Pairing of 12 active electrons in levels of a ring: quasi-spin bounds

Above one frozen level, the model keeps six levels (m=±1, m=±2, m=±3, m=±4, m=±5, m=±6) at ε = 0, 3, 8, 15, 24, 35 (in model units), with room for Ω = 2, 2, 2, 2, 2, 2 time-reversed pairs. All 12 electrons are paired (seniority 0). With p_j pairs in level j, and S₊ = Σ S_j₊ creating a pair in any state,
H = 6 p₂ + 16 p₃ + 30 p₄ + 48 p₅ + 70 p₆ − G S₊S₋, G = 3.
Bound the lowest energy E in this sector.

Bounds are rounded outwards (lower ones down, upper ones up), and the terms that go into them to the safe side. Gaps come from the printed numbers, unless stated otherwise.

The levels are quasi-spins 1, 1, 1, 1, 1, 1, with S_j₊S_j₋ = p_j(Ω_j − p_j + 1). The Fermi sea p = (2, 2, 2, 0, 0, 0) gives E ≤ 44 − 3·(2·1 + 2·1 + 2·1) = 26. The total quasi-spin is ≤ 6, so its Casimir gives S₊S₋ ≤ 6·7 = 42 and E ≥ 44 − 3·42 = −82. The state φ that attains 42 fills each level to 1/2, and has energy (1/2)·340 − 126 ≤ 44.0.

Cauchy–Schwarz. With weights w = 0.2, 0.19, 0.19, 0.19, 0.14, 0.09 of sum 1, S₊S₋ ≤ Σ S_j₊S_j₋/w_j, so H ≥ Σ f_j(p_j) with convex f_j:
f₁ = −(3/0.2) p(3 − p), increments −30.0, 0
f₂ = 6 p − (3/0.19) p(3 − p), increments −25.6, 6.0
f₃ = 16 p − (3/0.19) p(3 − p), increments −15.6, 16.0
f₄ = 30 p − (3/0.19) p(3 − p), increments −1.6, 30.0
f₅ = 48 p − (3/0.14) p(3 − p), increments 5.1, 48.0
f₆ = 70 p − (3/0.09) p(3 − p), increments 3.3, 70.0
The 6 smallest increments end at 3.3 (next: 5.1) and give p = (2, 1, 1, 1, 0, 1), so E ≥ −30 − 25.58 − 15.58 − 1.58 + 0 + 3.33 ≥ −69.5.

Schur complement. The state φ draws 6 of 12 places without replacement, so its energy variance is (6·6/11)·[16792/12 − (340/12)²] ≤ 1952.37. Orthogonal to φ the quasi-spin is ≤ 5, so S₊S₋ ≤ 5·6 and H ≥ 44 − 3·30 = −46. The lower root of (44 − E)(−46 − E) = 1952.37 gives E ≥ −64.1.

Two-level pieces. Write H as a sum of five pieces, each with one step of the spectrum and a share of G, so that E is at least the sum of their minima. With q pairs above level k, a piece is tridiagonal in q, for two quasi-spins that Perron–Frobenius makes maximal.
k | piece | quasi-spins | q | lowest ≥
1 | 6 q − 0.03 S₊S₋ | 1, 5 | 4 to 6 | 23.09
2 | 10 q − 0.6 S₊S₋ | 2, 4 | 2 to 6 | 5.69
3 | 14 q − 1.11 S₊S₋ | 3, 3 | 0 to 6 | −16.83
4 | 18 q − 1.11 S₊S₋ | 4, 2 | 0 to 4 | −26.67
5 | 22 q − 0.15 S₊S₋ | 5, 1 | 0 to 2 | −4.57
Piece 1 has diagonal (23.1, 29.04, 35.1) and off-diagonal −0.03·(√60, √60). Shifted by −23.09, its pivots are 0.0100, 0.550, 12 > 0.
Piece 2 has diagonal (9.2, 15.6, 24.4, 35.6, 49.2) and off-diagonal −0.6·(√72, √120, √120, √72). Shifted by −5.69, its pivots are 3.51, 2.53, 1.60, 2.97, 35 > 0.
Piece 5 has diagonal (−4.5, 17.2, 39.5) and off-diagonal −0.15·(√60, √60). Shifted by 4.57, its pivots are 0.0700, 2.48, 44 > 0.
Summing all five, E ≥ −19.3.

Barta. No off-diagonal element of H is positive, so E is at least the least local energy Hψ/ψ of any ψ > 0. With the amplitude Π x_j^p_j on each placement of the 6 pairs, Hψ/ψ = Σ 2ε_j p_j − G[6 + (Σ p_j/x_j)(Σ (Ω_j − p_j) x_j)]. For x = 1, 0.94, 0.72, 0.42, 0.31, 0.28, the five lowest of the 141 fillings p and the highest are
(0, 0, 2, 2, 2, 0): 188 − 3·(6 + 13.992·4.44) ≥ −16.4
(2, 2, 0, 2, 0, 0): 72 − 3·(6 + 8.89·2.62) ≥ −15.9
(2, 2, 2, 0, 0, 0): 44 − 3·(6 + 6.91·2.02) ≥ −15.9
(2, 0, 0, 2, 2, 0): 156 − 3·(6 + 13.214·3.88) ≥ −15.9
(1, 0, 1, 2, 2, 0): 172 − 3·(6 + 13.603·4.16) ≥ −15.8
(0, 2, 2, 0, 0, 2): 184 − 3·(6 + 12.049·3.46) ≥ 40.9
So E ≥ −16.4.

The projected BCS state (S₁₊ + 0.86 S₂₊ + 0.65 S₃₊ + 0.39 S₄₊ + 0.23 S₅₊ + 0.15 S₆₊)⁶|0⟩/6! has a squared norm of about 0.833, the t⁶ coefficient of (1 + t)² (1 + 0.7396 t)² (1 + 0.4225 t)² (1 + 0.1521 t)² (1 + 0.0529 t)² (1 + 0.0225 t)². It has ⟨p⟩ ≈ 1.70, 1.61, 1.38, 0.809, 0.350, 0.159 and, from unrounded values, Σ 2ε_j⟨p_j⟩ ≤ 83.886 and ⟨S₊S₋⟩ ≥ 29.2737, so E ≤ 83.886 − 3·29.2737 ≤ −3.93. Barta's least and greatest local energies Hψ/ψ for a converged ψ > 0 (141 components, 30 ms) give −4.14 ≤ E ≤ −4.13, with ⟨p⟩ ≈ 1.70, 1.61, 1.37, 0.806, 0.350, 0.156. That upper bound is a gain of 30.13 on the sea, of which this projected state misses 0.66%.

The column G = 3 gives the gap from each lower bound above to −4.13, as a share of that gain. The other two use their own gains, and retuned, unrounded bounds.
method | G = 0.75 | G = 3 | G = 12 | time
Casimir | 3206% | 258% | 35% | <1 ms
Cauchy–Schwarz | 1369% | 217% | 108% | 30 ms
Schur | 3918% | 199% | 7.1% | <1 ms
two-level pieces | 292% | 50% | 2.3% | 0.1 s
Barta | 259% | 41% | 2.1% | 40 ms